An electron in a layer with image forces and an electric field: local-energy bounds

In effective atomic units, H = −½ d²/dz² − 0.25/z + 0.005z acts in the 1D continuum region 0 < z < 10, with ψ = 0 on both walls. The 1/z term is the attraction to an image charge. The electric force is 0.005, towards the left wall. Bound E, the lowest level, from both sides.

Bounds, including intermediate ones, are rounded outwards (lower ones down, upper ones up). Gaps and shortfalls come from the printed numbers.

The term 0.005z is at least 0. Removing the wall at z = 10 lowers every level, to the Coulomb level n = 1, so E ≥ −0.25²/(2·1²) = −0.03125. A share 0.8 of the kinetic energy holds −0.25/z above its level n = 1, −0.03125/0.8. The other 0.2 sees the empty cavity, whose lowest level exceeds 0.04934, so E ≥ 0.2·0.04934 − 0.03125/0.8 ≥ −0.02920. The tangent 0.25/z ≤ (1/8)/z² + 1/8 turns the empty cavity's Bessel order 1/2 into 0. That function's first positive zero exceeds 2.404, so E ≥ 2.404²/200 − 1/8 ≥ −0.09611.

Put z = 10x and write ψ = f(x). On 0 < x < 1,
  Hf = [−x f″ − (5 − 10x²)f]/(200x).
The boundary conditions are f(0) = 0 and f(1) = 0. If f > 0 inside, E lies between the extremes of the local energy e = Hf/f (Barta). For e to stay finite, f needs f″(0) = −5f′(0) and f″(1) = 0.

For f = a₀ + a₁x + a₂x² + a₃x³ + a₄x⁴ that means a₀ = 0, 5a₁ + 2a₂ = 0, a₀ + a₁ + a₂ + a₃ + a₄ = 0 and a₂ + 3a₃ + 6a₄ = 0, so f = 6x − 15x² + 13x³ − 4x⁴ = x(1 − x)(6 − 9x + 4x²). Then e = (−3 + 40x − 90x² + 40x³)/(1200 − 1800x + 800x²), which is least at x = 1 and greatest near x = 0.30, so −0.065 ≤ E ≤ 0.0028.

Degree 5 allows:
  f = x(1 − x)(4 − 6x + 4x² − x³) = 4x − 10x² + 10x³ − 5x⁴ + x⁵,
  f′ = 4 − 20x + 30x² − 20x³ + 5x⁴,
  f″ = −20 + 60x − 60x² + 20x³,
  200x·Hf = −10x² + 50x³ − 95x⁴ + 95x⁵ − 50x⁶ + 10x⁷,
  e = (−2 + 8x − 11x² + 8x³ − 2x⁴)/(160 − 240x + 160x² − 40x³).
Expand both polynomials in x^j(1 − x)^(4 − j):
j | numerator | denominator | ratio
0 | −2 | 160 | −0.0125
1 | 0 | 400 | 0.0000
2 | 1 | 400 | 0.0025
3 | 2 | 200 | 0.0100
4 | 1 | 40 | 0.0250
The denominators are positive, so f has no other zero and e is a weighted mean of the ratios. Rows 0 and 4 prove −0.0125 ≤ E ≤ 0.0250.

Degree 8 does better:
  f = x(1 − x)(38 − 57x + 24x² + 19x³ − 26x⁴ + 12x⁵ − 2x⁶) = 38x − 95x² + 81x³ − 5x⁴ − 45x⁵ + 38x⁶ − 14x⁷ + 2x⁸,
  f′ = 38 − 190x + 243x² − 20x³ − 225x⁴ + 228x⁵ − 98x⁶ + 16x⁷,
  f″ = −190 + 486x − 60x² − 900x³ + 1140x⁴ − 588x⁵ + 112x⁶,
  200x·Hf = −11x² + 35x³ − 25x⁴ − 105x⁵ + 348x⁶ − 492x⁷ + 370x⁸ − 140x⁹ + 20x¹⁰,
  e = (−11 + 24x − x² − 106x³ + 242x⁴ − 250x⁵ + 120x⁶ − 20x⁷)/(7600 − 11400x + 4800x² + 3800x³ − 5200x⁴ + 2400x⁵ − 400x⁶).
Expand both polynomials in x^j(1 − x)^(7 − j):
j | numerator | denominator | ratio
0 | −11 | 7600 | −0.001447
1 | −53 | 41800 | −0.001268
2 | −88 | 96000 | −0.000917
3 | −136 | 122800 | −0.001107
4 | −97 | 96000 | −0.001010
5 | −41 | 46200 | −0.000887
6 | −16 | 12800 | −0.001250
7 | −2 | 1600 | −0.001250
Rows 0 and 5, rounded outwards, prove −0.001448 ≤ E ≤ −0.000887. Subdivision sharpens that to −0.001448 ≤ E ≤ −0.001032, with e least at x = 0.

The next level is Δ ≈ 0.144 higher. Polynomials fitted to flatten e about a numerical solution's energy, checked exactly, give:
degree | lower | upper | gap/Δ | seconds
6 | −0.0045 | 0.0013 | 0.040 | 0.006
8 | −0.001136 | −0.001115 | 1.5e-4 | 0.01
10 | −0.0011264 | −0.0011245 | 1.3e-5 | 0.01
12 | −0.001125471 | −0.001125450 | 1.5e-7 | 0.02

At E ≈ −0.001125 the eigenfunction's series begins x − 2.5x² + 2.12x³ − 0.0972x⁴ − 1.20x⁵, and f/38 begins x − 2.5x² + 2.13x³ − 0.132x⁴ − 1.18x⁵. The printed f of degree 8 has ⟨z⟩ ≈ 3.851, against 3.849 for the eigenfunction (both uncertified). Its bounds are 0.0029 Δ apart, while its mean energy is only 2.7e-7 Δ above E (from unrounded values). The comparison bounds fall short of the best upper bound by 0.21 Δ (free atom), 0.19 Δ (shared kinetic energy) and 0.66 Δ (inverse-square tangent).

Local-energy bounds on the same level with ∂ψ/∂z = −σψ at z = 10:
σ | lower | upper
0 | −0.01051 | −0.01050
0.1 | −0.00830 | −0.00829
1 | −0.00334 | −0.00333
∞ (ψ = 0) | −0.00113 | −0.00112